Stretching zero-point energy of methyl acrylate

Consider the 6 bonds to hydrogen of methyl acrylate (SMILES C=CC(=O)OC), with the dihedrals O(terminal)–C–C–C near 0° and O–C–O–C near 0°, leaving out all other motion: 1 is C–H (1.093 Å, a = 1.91 Å⁻¹); 2 is C–H (1.094 Å, a = 1.9 Å⁻¹); 3 is C–H (1.093 Å, a = 1.91 Å⁻¹); 4 and 5 are C–H (1.101 Å, a = 1.94 Å⁻¹); 6 is C–H (1.097 Å, a = 1.92 Å⁻¹). With Δrᵢ a bond's extension and aᵢ its Morse parameter, let xᵢ = aᵢΔrᵢ ∈ ℝ, pᵢ = −i∂/∂xᵢ and yᵢ = 1 − exp(−xᵢ). Wilson's kinetic matrix and B3LYP/def2-SVP force constants, rounded and without couplings under 0.4%, give symmetric matrices g and f. In cm⁻¹, H = p·gp + y·fy, with

p·gp = 66.1(p₁² + p₃²) + 65.5p₂² + 68.2(p₄² + p₅²) + 66.8p₆² − 4.8p₂p₃ − 3.3p₄p₅ − 3.6(p₄p₆ + p₅p₆),
y·fy = 38700y₁² + 39200y₂² + 39000y₃² + 35500(y₄² + y₅²) + 37300y₆² + 430y₄y₅ + 290(y₄y₆ + y₅y₆).

Bound its lowest eigenvalue E. All claims are about this model, not about experiment.

Bounds, including any figure marked "at least", are rounded outwards (lower ones down, upper ones up); within lower bounds, ε and d·η/2 are rounded up, and the bonds' energies down. The percentages below come from the printed numbers.

Uncoupled, each bond would be a Morse oscillator with energy √(gᵢᵢfᵢᵢ) − gᵢᵢ/4, in all 1582.872 + 1585.998 + 1589.059 + 2·1538.938 + 1561.793 = 9397.598. Since |2gᵢⱼpᵢpⱼ| ≤ ε(gᵢᵢpᵢ² + gⱼⱼpⱼ²) for ε = |gᵢⱼ|/√(gᵢᵢgⱼⱼ), and likewise for f, paying for the cross terms leaves the shares (1, 0.963, 0.963, 0.948, 0.948, 0.946) of the gᵢᵢ and (1, 1, 1, 0.989, 0.989, 0.992) of the fᵢᵢ. So E ≥ 1582.87 + 1556.68 + 1559.68 + 2·1490.47 + 1513.33 = 9193.5, and with one quantum in bond 4 the next level is at least 12077.47.

Completing a square with any vector field F(x) gives p·gp ≥ div F − F·g⁻¹F. Take F = N(y − η) for a matrix N with diagonal d, so that div F = Σdᵢ(1 − yᵢ), and put η = f⁻¹d/2. What remains is a quadratic form, and

E ≥ tr N − d·η/2 whenever f − Nᵀg⁻¹N ⪰ 0.

For N = diag(1599.3, 1572.8, 1576, 1523.3, 1523.3, 1542.1) that matrix has the pivots 4.68, 1380, 5.41, 1430, 1150, 10.6, and E ≥ 9336.8 − 96.40. The choice N = √(gf) makes the matrix vanish. Its trace is half the sum of the harmonic frequencies 3056.7, 3139.8, 3148.8, 3182.2, 3198.8, 3266.0, which before their rounding is at least 9496.185. It has d = (1599.40, 1602.11, 1605.32, 1555.62, 1555.62, 1578.12) and η = (0.0207, 0.0204, 0.0206, 0.0217, 0.0217, 0.0210), whose unrounded values give d·η/2 ≤ 99.720.

From above, take the product of exp(−bᵢ(1 − mᵢ)xᵢ + bᵢyᵢ), with b = (24.2, 24.46, 24.29, 22.82, 22.82, 23.63) and means ⟨y⟩ = m = (0.0207, 0.0204, 0.0206, 0.0217, 0.0217, 0.021). Its energy is 4649.44 (kinetic) + 4648.83 (variances) + 99.80 (m·fm). Ritz's method multiplies it by polynomials in y. Each distance below is to the best opposite bound, 9396.478157 or 9396.478159, relative to the anharmonic correction 99.720.

method | bound | distance | time
N diagonal | ≥ 9240.40 | 157% | 20 ms
N on bonds that meet (14 entries) | ≥ 9396.465 | 0.013% | 20 ms
N full (36 entries) | ≥ 9396.465 | 0.013% | 6 ms
degree 0 (1 function) | ≤ 9398.1 | 1.6% | 40 ms
degree 2 (28 functions) | ≤ 9396.502 | 0.024% | 40 ms
degree 4 (210 functions) | ≤ 9396.478197 | 4.0×10⁻⁵% | 60 ms
degree 6 (924 functions) | ≤ 9396.478159 | 2.0×10⁻⁶% | 70 ms

Temple's inequality, with the variance 0.002243 at degree 6 and the next level's bound 12077.47, gives E ≥ 9396.478157. That beats the full N. So 9396.478157 ≤ E ≤ 9396.478159 for methyl acrylate, and the uncoupled value is too high by at least 1.1.

Forcing some entries of N to zero, and maximizing its trace again, shows what the 5 kinds of pair with the largest |NᵢⱼNⱼᵢ| are worth; the loss is the fall in the lower bound. Couplings are relative to the geometric mean of the diagonal, and the correlation of the y's is the Ritz state's.

pairs | bonds | in g | in f | correlation | loss
(2,3) | C–H, C–H | −0.036 | 0 | −0.018 | 57
(4,6) (5,6) | C–H, C–H | −0.027 | 0.004 | −0.015 | 50
(4,5) | C–H, C–H | −0.024 | 0.006 | −0.015 | 28
(1,2) | C–H, C–H | 0 | 0 | 0.000 | <0.3
(1,3) | C–H, C–H | 0 | 0 | 0.000 | <0.3

For other masses, recalculate the full N, and the Ritz value at degree 6 with b and m adapted to the new g. A deuteron on bond 1 makes g₁₁ = 35.61 and 8978.620 ≤ E ≤ 8978.632. A deuteron on bond 2 makes g₂₂ = 35.33 and 8978.167 ≤ E ≤ 8978.181. A deuteron on bond 3 makes g₃₃ = 35.61 and 8976.672 ≤ E ≤ 8976.686. A deuteron on bond 4 makes g₄₄ = 36.75 and 8990.132 ≤ E ≤ 8990.146. A deuteron on bond 6 makes g₆₆ = 35.99 and 8983.889 ≤ E ≤ 8983.903. In this model deuterium therefore prefers bond 3 (C–H), by at least 1.4 cm⁻¹.

Gaps and ratios use the printed bounds unless stated. Intermediate decimals and uncertified values are each rounded from full precision. The final lower bound is from Temple's inequality.